Ground state of a quantum graph with two independent loops and five Dirichlet ends

The wires are AB, BC, BD, BE, CD, EF, EK, FG, FH, FI, IJ, IL, JK, LM, CO, DO, JO, KO, LO of length 1. On each, the Hamiltonian is −d²/dx². At an end marked O, ψ = 0. At the vertices A to M, ψ is continuous and its outgoing slopes add up to zero. Bound the lowest level λ₁.

Bounds are rounded outwards (lower ones down, upper ones up), and the tabulated energies are rounded up. Gaps come from the printed bounds.

The total length is 19, and cutting AB, FG, FH or LM would isolate a part from O, so rearrangement onto an interval with one free end gives λ₁ ≥ π²/1444 ≥ 0.00683.

The torsion function w solves −w″ = 1. Its vertex values, named after the vertices, obey Σ(own − neighbour's)/ℓ = Σℓ/2, summed over a vertex's wires, of lengths ℓ:

2A − 2B = 1
−A + 4B − C − D − E = 2
−2B + 6C − 2D = 3
−2B − 2C + 6D = 3
−2B + 6E − 2F − 2K = 3
−E + 4F − G − H − I = 2
−2F + 2G = 1
−2F + 2H = 1
−2F + 6I − 2J − 2L = 3
−2I + 6J − 2K = 3
−2E − 2J + 6K = 3
−2I + 6L − 2M = 3
−2L + 2M = 1

So (A, B, C, D, E, F, G, H, I, J, K, L, M) = (754, 682, 449, 449, 788, 972, 1044, 1044, 724, 478, 494, 506, 578)/144.

wire | ℓ | w, with x from the first end | maximum | ∫w | ∫w²
AB | 1 | 377/72 − x²/2 | 5.236 at A | 5.069 | 25.72
BC | 1 | 341/72 − 161x/144 − x²/2 | 4.736 at B | 4.010 | 16.30
BD | 1 | 341/72 − 161x/144 − x²/2 | 4.736 at B | 4.010 | 16.30
BE | 1 | 341/72 + 89x/72 − x²/2 | 197/36 at E | 83/16 | 26.96
CD | 1 | 449/144 + x/2 − x²/2 | 3.243 at x = 1/2 | 3.201 | 10.25
EF | 1 | 197/36 + 16x/9 − x²/2 | 27/4 at F | 223/36 | 38.51
EK | 1 | 197/36 − 37x/24 − x²/2 | 197/36 at E | 4.535 | 20.91
FG | 1 | 27/4 + x − x²/2 | 29/4 at G | 85/12 | 50.20
FH | 1 | 27/4 + x − x²/2 | 29/4 at H | 85/12 | 50.20
FI | 1 | 27/4 − 11x/9 − x²/2 | 27/4 at F | 215/36 | 35.92
IJ | 1 | 181/36 − 29x/24 − x²/2 | 181/36 at I | 4.257 | 18.37
IL | 1 | 181/36 − 73x/72 − x²/2 | 181/36 at I | 209/48 | 19.15
JK | 1 | 239/72 + 11x/18 − x²/2 | 3.506 at x = 11/18 | 83/24 | 11.96
LM | 1 | 253/72 + x − x²/2 | 4.014 at M | 3.847 | 14.82
CO | 1 | 449/144 − 377x/144 − x²/2 | 3.118 at C | 1.642 | 3.51
DO | 1 | 449/144 − 377x/144 − x²/2 | 3.118 at D | 1.642 | 3.51
JO | 1 | 239/72 − 203x/72 − x²/2 | 3.319 at J | 1.743 | 3.96
KO | 1 | 247/72 − 211x/72 − x²/2 | 3.431 at K | 1.799 | 4.22
LO | 1 | 253/72 − 217x/72 − x²/2 | 3.514 at L | 1.840 | 4.42

For a positive function, the least value of −w″/w is a lower bound (Barta), so λ₁ ≥ 1/max w ≥ 0.1379. As a trial state, w gives λ₁ ≤ ∫w/∫w² ≈ 76.93/375.2, at most 0.2051.

Grounding one more vertex (ψ = 0 there) gives a lowest level of at most λ₂. The new torsion function peaks at 6.471 for A, 270/49 for B, 6.535 for C, 6.535 for D, 45/13 for E, 3.549 for F, 4.330 for G, 4.330 for H, 111/26 for I, 5.635 for J, 5.581 for K, 292/49 for L and 6.653 for M. With E grounded it has A = 5/2, B = 2, C = 7/4, D = 7/4, F = 77/26, G = 45/13, H = 45/13, I = 38/13, J = 24/13, K = 29/26, L = 32/13, M = 77/26 and peaks at G and at H, so Barta gives λ₂ ≥ 0.288.

With more digits, the energy of w is 76.9306/375.176 ≈ 0.205052, and its variance is 19/375.176 − 0.205052² ≈ 0.0085966. Temple's bound is 0.205052 − 0.0085966/(0.288 − 0.205052), so λ₁ ≥ 0.1014, no better than Barta's 0.1379. Each further step solves −v″ = w and replaces w by v. The table gives its energy and variance, and Temple's bound both with λ₂ ≥ 0.288 and with λ₂ ≥ 0.477, which an exact count of levels proves.

step | upper | variance | lower, with 0.288 | with 0.477 | smaller gap/upper | time so far
1 | 0.2051 | 0.0085966 | 0.1014 | 0.1734 | 15% | <1 ms
2 | 0.198359 | 0.000273 | 0.19531 | 0.19737 | 0.50% | 4 ms
3 | 0.19780 | 2.8×10⁻⁵ | 0.19748 | 0.19769 | 0.056% | 7 ms
4 | 0.1977241 | 3.8×10⁻⁶ | 0.197682 | 0.197710 | 0.0071% | 10 ms